Three spin-½ fermions on a ring with a well

Three spin-½ fermions (ħ = m = 1) move in the continuum on a ring of circumference 8, with −4 ≤ x ≤ 4, in the potential v(x) = −χ[−0.25, 0.25], where χ is 1 on its interval and 0 elsewhere. They have the Rydberg-dressed repulsion w(r) = 1/[1 + r⁶] along the chord r = (8/π)|sin(πΔx/8)|. E is the lowest doublet without flux. What does a flux Φ of half a quantum do?

Bounds, including those on w and one-particle levels, are rounded outwards (lower ones down, upper ones up). Tabulated gaps come from the printed numbers.

The lowest one-particle levels are:
Φ | orbital | free wavenumber | energy to first order in v | certified at least
0 | 1 | 0 | 0 − 0.063 | −0.117
0 | 2, 3 | ±(1/4)π | 0.308 − 0.063 ± 0.061 | 0.197, 0.306
0 | 4, 5 | ±(1/2)π | 1.234 − 0.063 ± 0.056 | 1.123, 1.227
½ | 1, 2 | ±(1/8)π | 0.077 − 0.063 ± 0.062 | −0.096, 0.076
½ | 3, 4 | ±(3/8)π | 0.694 − 0.063 ± 0.059 | 0.582, 0.690
Dropping w gives E ≥ −2 × 0.117 + 0.197 = −0.037, and w ≥ w(8/π) ≥ 0.003 for each of three pairs raises that to −0.028.

A preliminary trial state gives E ≤ 0.48. Bazley's inequality w ≥ P[P(w + c)⁻¹P]⁻¹P − c holds for any projection P and shift c > 0. If P keeps the orbital products with energy under the cutoff 0.48 + 3c, all others stay at or above 0.48, and a finite matrix gives the bound. Projected singly, the pairs in the orbitals (1,1,2), even or odd under exchange, would trade means for harmonic means:
pair | number | ⟨w⟩ | 1/⟨1/(w + 0.05)⟩ − 0.05
(1,1) even | 1 | 0.411 | 0.078
(1,2) odd | 1.5 | 0.209 − 0.171 ≈ 0.038 | 0.013
(1,2) even | 0.5 | 0.209 + 0.171 ≈ 0.380 | 0.062
First order is about −0.037 + 0.411 + 1.5 × 0.038 + 0.5 × 0.380 ≈ 0.621. The cutoff 0.63 keeps six doublets and gives 0.177. The best trial state's main configurations in the first eight orbitals have these uncertified weights.
orbitals | energy | in that matrix's lowest state | in the best trial state
(1,1,2) | −2 × 0.117 + 0.197 = −0.037 | 0.9847 | 0.8278
(1,2,2) | −0.117 + 2 × 0.197 = 0.277 | 0.0134 | 0.0673
(2,3,3) | 0.197 + 2 × 0.306 = 0.809 | left out | 0.0384
(1,2,4) | −0.117 + 0.197 + 1.123 = 1.203 | left out | 0.0220
(1,3,3) | −0.117 + 2 × 0.306 = 0.495 | 0.0019 | 0.0190
(1,3,5) | −0.117 + 0.306 + 1.227 = 1.416 | left out | 0.0135
(1,1,4) | −2 × 0.117 + 1.123 = 0.889 | left out | 0.0038
all others | – | under 0.0005 | 0.0082

Rayleigh–Ritz gives upper bounds, and gaps are relative to w's effect, 0.514.
c | cutoff | states | lower | upper | gap | time
0.05 | 0.63 | 6 | 0.17 | 0.59 | 82% | 30 ms
0.3 | 1.38 | 16 | 0.38 | 0.53 | 29% | 30 ms
1 | 3.48 | 57 | 0.463 | 0.482 | 3.7% | 50 ms
2 | 6.48 | 145 | 0.4745 | 0.4775 | 0.58% | 50 ms
5 | 15.48 | 501 | 0.47641 | 0.47697 | 0.11% | 0.17 s
10 | 30.48 | 1376 | 0.476768 | 0.476835 | 0.013% | 1.1 s
At the fixed cutoff 15.48, c = 0.25 gives 0.47297, c = 2.5 gives 0.47600, c = 5 gives 0.47641 and c = 5.5 gives only the omitted states' 15.48 − 3 × 5.5 = −1.02. Altogether 0.476768 ≤ E ≤ 0.476835. Even without w, the enclosures of the orbital energies would leave a gap of 5.4×10⁻⁵.

The same method encloses the other states.
state | bound without w | main orbitals and weight | lower | upper | minus E
lowest quartet at Φ = 0 | 0.386 | (1,2,3), 99% | 0.593580 | 0.593617 | [0.116745, 0.116849]
lowest doublet at Φ = ½ | −0.116 | (1,1,2), 84% | 0.408703 | 0.408769 | [−0.068132, −0.067999]
lowest quartet at Φ = ½ | 0.562 | (1,2,3), 99% | 0.759305 | 0.759347 | [0.282470, 0.282579]
The flux lowers the ground state by between 0.067999 and 0.068132. The ground state is a doublet at both fluxes.

Other repulsions give:
w | ground state at Φ = 0 | at Φ = ½ | shift
0.1/[1 + r⁶] | doublet [0.02749, 0.02756] | doublet [−0.04675, −0.04668] | [−0.07431, −0.07417]
0.25/[1 + r⁶] | doublet [0.11855, 0.11866] | doublet [0.04669, 0.04680] | [−0.07197, −0.07175]
0.5/[1 + r⁶] | doublet [0.25553, 0.25577] | doublet [0.18586, 0.18610] | [−0.06991, −0.06943]
1.5/[1 + r⁶] | doublet [0.63989, 0.64067] | doublet [0.57258, 0.57346] | [−0.06809, −0.06643]